Freezing one spin at a time: a lower bound for a Möbius ladder with 5 rungs in the Hubbard model

The 10 sites have one orbital each, and the 15 bonds are 1–2–…–10, 1–6, 1–10, 2–7, 3–8, 4–9 and 5–10. The Hamiltonian is H = −t Σ hᵢⱼ + U Σ nᵢ↑nᵢ↓, where hᵢⱼ = Σσ (c†ᵢσ cⱼσ + h.c.) hops along a bond. Here t = 1 and U = 3, so energies are in units of t.

We bound E₀, the lowest energy of this finite lattice model with eight electrons, from below using only 10×10 matrices.

Bounds are rounded outwards (lower ones down, upper ones up, after a tiny safety margin that can shift even round values), unless marked “about”. Percentages come from the printed numbers.

The one-electron levels are ±3, ±1.618 (twice) and ±0.618 (twice), so eight free electrons leave an open shell, with two in the two orbitals at −0.618. Minimizing the one-body part and the interaction separately gives about −13.71. From above, the best determinant found, with Sᶻ = 1, gives −9.208 and a Lanczos vector of spin 1 over 44,100 determinants gives E₀ ≤ −10.125, a correlation energy of 0.917.

Every multiplet has a state with four electrons of each spin. Write H = H↑ + H↓, where H↑ has the up spins' one-body terms and half of the interaction. The down electrons don't move in H↑ (a Falicov–Kimball model), so its minimum is found by freezing them on four sites, raising those by 1.5, and filling the lowest four levels. H↓ has the same minimum. There are 210 patterns, in 16 symmetry classes, and all were bounded in interval arithmetic in <0.01 s. These are the lowest eight and the highest two. A bond is cut if just one of its ends holds a frozen electron.

frozen on | equivalent patterns | bonds cut | moving electrons there | energy ≥
{1, 2, 3, 5} | 20 | 8 | 0.67 | −5.3106
{1, 2, 3, 6} | 20 | 6 | 0.71 | −5.3101
{1, 2, 3, 7} | 10 | 6 | 0.75 | −5.2876
{1, 2, 4, 5} | 10 | 8 | 0.70 | −5.2855
{1, 2, 5, 6} | 10 | 6 | 0.82 | −5.2770
{1, 2, 5, 7} | 20 | 8 | 0.75 | −5.2764
{1, 3, 4, 7} | 20 | 10 | 0.68 | −5.2579
{1, 2, 4, 6} | 20 | 8 | 0.74 | −5.2340
{1, 3, 5, 7} | 10 | 12 | 0.84 | −5.1403
{1, 2, 3, 4} | 10 | 6 | 0.83 | −5.1301

With {1, 2, 3, 5} frozen, the filled levels are −2.567, −1.368, −1.070 and −0.306, and the next is 0.344. Before rounding, the filled levels add up to the table's first energy, so E₀ ≥ 2×(−5.3106) = −10.6212. That closes 86% of the distance from −13.71 to the upper bound and leaves 54% of the correlation energy. A term Σ wᵢ(nᵢ↑ − nᵢ↓) can be moved from one half to the other, but all sites are equivalent and the bound is concave in w, so that gains nothing. For other U and electron numbers N the same steps give:

U | N | a lowest pattern at w = 0 | bonds cut | E₀ ≥ | E₀ ≤ (determinant)
−4 | 8 | {1, 3, 5, 7} | 12 | −23.529 | −21.433
0.5 | 8 | {1, 2, 6, 7} | 4 | −13.088 | −12.958
2 | 8 | {1, 2, 5, 6} | 6 | −11.443 | −10.708
4 | 8 | {1, 2, 3, 5} | 8 | −10.027 | −7.841
8 | 8 | {1, 2, 3, 5} | 8 | −8.611 | −5.613
16 | 8 | {1, 2, 3, 6} | 6 | −7.643 | −4.919
3 | 2 | {1} | 3 | −5.806 | −5.699
3 | 4 | {1, 6} | 4 | −8.878 | −8.336
3 | 6 | {1, 2, 4} | 7 | −10.786 | −9.774
3 | 10 | {1, 3, 5, 7, 9} | 15 | −9.706 | −7.842
3 | 12 | {1, 2, 3, 4, 5, 7} | 8 | −4.622 | −3.208
3 | 14 | {1, 2, 3, 4, 5, 6, 8} | 7 | 1.214 | 2.226